Temple and Schur bounds for Cu₂Fe₂ as an open chain of 4

Sites 1, 3 are Cu²⁺ (s = 1/2); sites 2, 4 are Fe³⁺ (s = 5/2). H = Σ J Sᵢ·Sⱼ over 3 bonds (model values, cm⁻¹):
J = 80 on 2–3, 3–4
J = 60 on 1–2
Bound E(S), the lowest energy of total spin S, and find the ground state's spin.

Bounds are rounded outwards (lower ones down, upper ones up), and the squared elements w and the terms of Schur's sum are rounded up. Errors and differences come from the printed numbers.

With S(…) summing spins, H is H₀ = 60 S₁·S₂ + 80 S(1,2,4)·S₃ plus V = −80 S₁·S₃. If S(1,2) and S(1,2,4) have spins a and b, H₀ has Kambe's levels ε = 30 a(a+1) − 40 b(b+1) + 40 S(S+1) − 315. Also −80 S₁·S₃ ≥ −80×(1/2)×(1/2) = −20.

By Weyl, a sector's nth level is at least its nth ε − 20; ρ is this bound for n = 2. Its first Kambe state has ⟨H⟩ = η ≥ E, where each bond of V adds J × projection factors × the dot product of the groups it joins. V's squared elements w to other states follow from 6j symbols, and only nonzero ones are listed. Temple gives E ≥ η − Σw/(ρ − η) if η < ρ. The Schur complement gives E ≥ L if L < ρ and Σ w/(ε − 20 − L) ≤ η − L.

S = 4, 4 multiplets: (a, b) = (2, 9/2) at ε = −325, (3, 9/2) at −145, (2, 7/2) at 35, (3, 7/2) at 215.
  η = −325 − 80×(−2/27)×(−11/4) = −9215/27, between −341.2963 and −341.2962, and ρ = −165.
  To (3, 9/2) at −145: w = 80²×275/11664 < 150.9
  To (2, 7/2) at 35: w = 80²×25/1458 < 109.8
  To (3, 7/2) at 215: w = 80²×5/1458 < 21.95
  Temple: E ≥ −341.2963 − 282.65/176.2962 ≥ −342.900.
  Schur: L = −342.495 works, as 150.9/177.495 + 109.8/357.495 + 21.95/537.495 ≤ 0.8502 + 0.3072 + 0.0409 = 1.1983 ≤ 1.1987.

S = 3, 4 multiplets: (a, b) = (2, 7/2) at ε = −285, (3, 7/2) at −105, (2, 5/2) at −5, (3, 5/2) at 175.
  η = −285 − 80×(−13/189)×(−9/4) = −6245/21, between −297.38096 and −297.38095, and ρ = −125.
  To (3, 7/2) at −105: w = 80²×20/441 < 290.25
  To (2, 5/2) at −5: w = 80²×3/98 < 195.92
  To (3, 5/2) at 175: w = 80²×1/98 < 65.307
  Temple: E ≥ −297.38096 − 551.477/172.38095 ≥ −300.581.
  Schur: L = −299.897 works, as 290.25/174.897 + 195.92/274.897 + 65.307/454.897 ≤ 1.65955 + 0.71271 + 0.14357 = 2.51583 ≤ 2.51604.

Diagonalization certifies −342.20242 ≤ E(4) ≤ −342.20241. Errors from that upper end, relative to η − E ≈ −341.2962 + 342.20241 = 0.90621, with Schur and Ritz keeping the lowest Kambe states exactly:
  Weyl: ≥ −345 (309%)
  Temple: ≥ −342.900 (77%)
  1 state: ≥ −342.495 (32%), ≤ −341.2962 (100%)
  2 states: ≥ −342.223 (2.3%), ≤ −341.989 (24%)
  3 states: ≥ −342.20267 (0.029%), ≤ −342.178 (2.7%)
Second-order perturbation theory, −341.2962 − 150.9/180 − 109.8/360 − 21.95/540 ≈ −342.480, is too low by 31% of η − E.

For other spins Weyl gives E(2) ≥ −265 from (2, 5/2), E(1) ≥ −225 from (2, 3/2), E(5) ≥ −205 from (3, 11/2), and no less for the rest. So S = 4 is lowest, by between −299.897 + 342.20241 = 42.30541 and −297.38095 + 342.20242 = 44.82147 cm⁻¹.